Electron capture from hydrogen (n = 1) into Cr²³⁺ (n = 14)

An electron in ℝ³ has H = −½Δ − 24/r_A − 1/r_B in atomic units, with A and B fixed R apart. In ξ = (r_A+r_B)/R and η = (r_B−r_A)/R, the level 14rσ of CrH²⁴⁺ has axial angular momentum m = 0, no node in ξ and 13 nodes in η, and 15tσ has one more in η (the names are those of the united atom). How close do their energies E come for 20 ≤ R ≤ 28?

Bounds are rounded outwards (lower ones down, upper ones up). Percentages and the tables' bounds on the gap come from the printed numbers.

A's n = 14 parabolic state with n₁ = 0, n₂ = 13 has E ≈ −72/49 − 1/R − 91/(8R²) − 4459/(32R³), and B's n = 1 state with n₂ = 0 has E ≈ −1/2 − 24/R. To order 1/R these uncertified curves meet at 23/(95/98) = 23.7, and with all their terms at 22.9. Their combinations have 13 + 0 = 13 or 14 nodes in η.

With E = −2p²/R², 2r_Ar_B(H−E) is the sum of X = −∂(ξ²−1)∂ + p²(ξ²−1) − 25Rξ on ξ > 1 and Y = −∂(1−η²)∂ + p²(1−η²) − 23Rη on |η| < 1. Both levels use X's lowest eigenvalue α, with Y's 14th or 15th β. Those never coincide, so 14rσ and 15tσ can't cross. As α + β grows with p and vanishes at a level, the level is above a trial energy exactly when α + β > 0 there. On Laguerre and Legendre series, X and Y are diagonal plus a sum of squares. Dropping the squares beyond a cut gives exact floors under α and β, and zeroing the coefficients beyond it gives ceilings.
At R = 22.68 and p = 20.05, 14rσ has α ≤ −543.2 and β ≤ 542.7, so α + β ≤ −0.5, and 15tσ has α ≥ −543.3 and β ≥ 543.4, so α + β ≥ 0.1. In Y, 402.0(1−η²) − 521.6η crests at η = −0.65 with the value 571.2, 28.6 above 14rσ's β ≈ 542.6, so the electron has to tunnel from B to A.

At 22.68, cuts at N Laguerre and L Legendre terms give:
N | L | 14rσ | 15tσ | apart by at least | time
3 | 26 | [−4.11, −1.52] | [−3.23, −1.36] | overlap | 30 ms
3 | 29 | [−2.40, −1.56] | [−2.06, −1.46] | overlap | 30 ms
3 | 32 | [−1.84, −1.56] | [−1.66, −1.53] | overlap | 40 ms
4 | 35 | [−1.5753, −1.5664] | [−1.5633, −1.5590] | 0.0031 | 50 ms
4 | 38 | [−1.56806, −1.56765] | [−1.56111, −1.56065] | 0.00654 | 50 ms
5 | 41 | [−1.56770, −1.56769] | [−1.56070, −1.56068] | 0.00699 | 50 ms

From 20 to 28 the two trade places. The last column has each one's probability (uncertified) of being on B's side of the crest in Y's potential.
R | 14rσ | 15tσ | gap ≤ | on B
20 | [−1.71, −1.70] | [−1.60, −1.59] | 0.12 | 0.96, 0.05
22.2 | [−1.589, −1.588] | [−1.569, −1.568] | 0.021 | 0.93, 0.07
22.5 | [−1.5744, −1.5743] | [−1.5646, −1.5645] | 0.0099 | 0.79, 0.20
22.68 | [−1.567695, −1.567694] | [−1.560689, −1.560688] | 0.00701 | 0.43, 0.57
22.8 | [−1.5650, −1.5649] | [−1.5566, −1.5565] | 0.0085 | 0.17, 0.82
23.1 | [−1.562, −1.561] | [−1.544, −1.543] | 0.019 | 0.02, 0.97
28 | [−1.54, −1.53] | [−1.36, −1.35] | 0.19 | <0.01, >0.99

A table says nothing between its rows, but the product RE falls as R grows, by the virial theorem. So on a stretch [x, y] the gap is at least (y × 15tσ's floor at y − x × 14rσ's ceiling at x)/y. For instance,
on [25.4, 28], (25.4×1.54 − 28×1.36)/28 ≥ 0.0370;
on [24.1, 25.4], (24.1×1.552 − 25.4×1.449)/25.4 ≥ 0.0235;
on [23.42, 24.1], (23.42×1.558 − 24.1×1.501)/24.1 ≥ 0.0130;
on [22.738, 22.81], (22.738×1.5662 − 22.81×1.5562)/22.81 ≥ 0.00505;
on [22.68, 22.738], (22.68×1.5676 − 22.738×1.5589)/22.738 ≥ 0.00470;
on [22.621, 22.68], (22.621×1.5695 − 22.68×1.5607)/22.68 ≥ 0.00471;
on [22.545, 22.621], (22.545×1.5724 − 22.621×1.5623)/22.621 ≥ 0.00481;
on [20.1, 21.55], (20.1×1.703 − 21.55×1.577)/21.55 ≥ 0.0114;
on [20, 20.1], (20×1.7 − 20.1×1.6)/20.1 ≥ 0.0915.
15 stretches prove a gap of at least 0.00400, 29 stretches (1.3 s) prove 0.00650, and 56 stretches (2.6 s) prove 0.00690. So the least gap is in [0.00690, 0.00701], which fixes it to 1.6%; its top end is 1.4% of hydrogen's n = 1 binding energy.

The slopes of the two series differ by 23/R² − 22.8/R³ − 418/R⁴ = 0.0411 at R = 22.7. With that, Landau–Zener theory (no bound) gives even odds of capture in one passage at the radial speed π(0.00701)²/(2 ln 2 × 0.0411) = 0.0027.